Sums of squares for a spin-½ chain of period two with XIX, ZZZ, XX and ZZ terms

Each cell n ∈ ℤ has two spins ½, with Pauli matrices (Xₙ, Yₙ, Zₙ) and (X′ₙ, Y′ₙ, Z′ₙ), and

H = Σₙ [−XₙXₙ₊₁ − 0.5 ZₙZ′ₙZₙ₊₁ + X′ₙXₙ₊₁ + ZₙZ′ₙ].

Bound the ground-state energy per cell, e, by writing H as a constant plus squares.

Bounds are rounded outwards (lower ones down, upper ones up), but values after ≈ are rounded to the nearest. Gaps come from the printed numbers.

Term by term, e ≥ −3.5. Anticommuting terms do better: (−X₁X₂ + Z₁Z′₁)² = 2 and (X′₁X₂ − 0.5Z₂Z′₂Z₃)² = 1.25, so e ≥ −√2 − √1.25 ≥ −2.533.

A square A†A has a nonnegative mean, and a Pauli string's lies in [−1, 1]. Write ≃ for equality once summed over translates.
A = 3 + 2X₂X′₂ − 2Z₁Z′₁Z₂ has A†A = 17 + 12X₂X′₂ − 12Z₁Z′₁Z₂ ≃ 17 + 12X₁X′₁ − 12Z₁Z′₁Z₂.
B = 2 + Z₁Z′₁ + X′₁X₂ − X₁X₂ has B†B = 7 − 2X₁X′₁ + 4Z₁Z′₁ + 4X′₁X₂ − 4X₁X₂.
The summand of H is then ≃ (1/24) A†A + (1/4) B†B − 59/24, so e ≥ −59/24 ≈ −2.4583.

A better choice:
C = 2X₁ − iY₁ + 2X′₁ has C†C = 9 + 4Z₁ + 8X₁X′₁.
D = 9 + 4X′₁X₂ + 4Z₂Z′₂ − 4X₁X₂ − 2Z₂Z′₂Z₃ has D†D = 133 − 16Z₃ − 32X₁X′₁ + 72X′₁X₂ + 72Z₂Z′₂ − 72X₁X₂ − 36Z₂Z′₂Z₃ ≃ 133 − 16Z₁ − 32X₁X′₁ + 72Z₁Z′₁ + 72X′₁X₂ − 72X₁X₂ − 36Z₁Z′₁Z₂.
The summand of H is then ≃ (1/18) C†C + (1/72) D†D − 169/72, so e ≥ −169/72 ≈ −2.3472.

Matrix-product states of bond dimension χ give e ≤ −2.176 (χ = 2) and −2.177 (χ = 4 to 32). From its unrounded means, the best has ⟨C†C⟩ = 0.78 and ⟨D†D⟩ = 9.13. With their weights these contribute 0.043 + 0.127 = 0.170, which up to rounding is its excess over −169/72. The best product state found has −2.000, which puts the correlation energy at about 0.177. Gaps to −2.177 below are fractions of that.

A semidefinite program finds the best squares built from all strings, of limited length, in a window of sites (ordered 1, 1′, 2, …), with leftover terms of H bounded by their size:

most factors | most sites spanned | window | strings | e ≥ | gap | time
1 | 1 | 4 | 13 | −3.5 | 747% | 0.02 s
1 | 1 | 12 | 37 | −3.5 | 747% | 0.03 s
2 | 2 | 4 | 40 | −2.424 | 140% | 0.03 s
2 | 2 | 10 | 112 | −2.308 | 74% | 0.2 s
2 | 3 | 6 | 100 | −2.246 | 39% | 0.2 s
3 | 3 | 4 | 112 | −2.376 | 112% | 0.1 s
3 | 3 | 6 | 208 | −2.222 | 25% | 0.9 s
2 | 3 | 10 | 184 | −2.228 | 29% | 1 s
3 | 4 | 6 | 397 | −2.222 | 25% | 4 s

So −2.222 ≤ e ≤ −2.177. The lower bound comes from the row (3, 3, 6), by a separate certificate that is not printed. The row (2, 3, 6) falls from −2.246 to −2.256 when the squares may not use Yₙ anywhere, −2.255 without Xₙ, −2.252 without Zₙ, −2.252 without X′ₙYₙ₊₁, −2.252 without X′ₙ, −2.250 without Z′ₙ, −2.248 without XₙZ′ₙ and −2.247 without the identity. Other strings, which it uses no more than these, were not tested.

uncertified mean | best row's optimum | trial state
XₙXₙ₊₁ | 0.843 | 0.888
ZₙZ′ₙZₙ₊₁ | 0.276 | 0.205
X′ₙXₙ₊₁ | −0.845 | −0.904
ZₙZ′ₙ | −0.396 | −0.283
Zₙ | −0.202 | −0.107
XₙX′ₙ | −0.938 | −0.974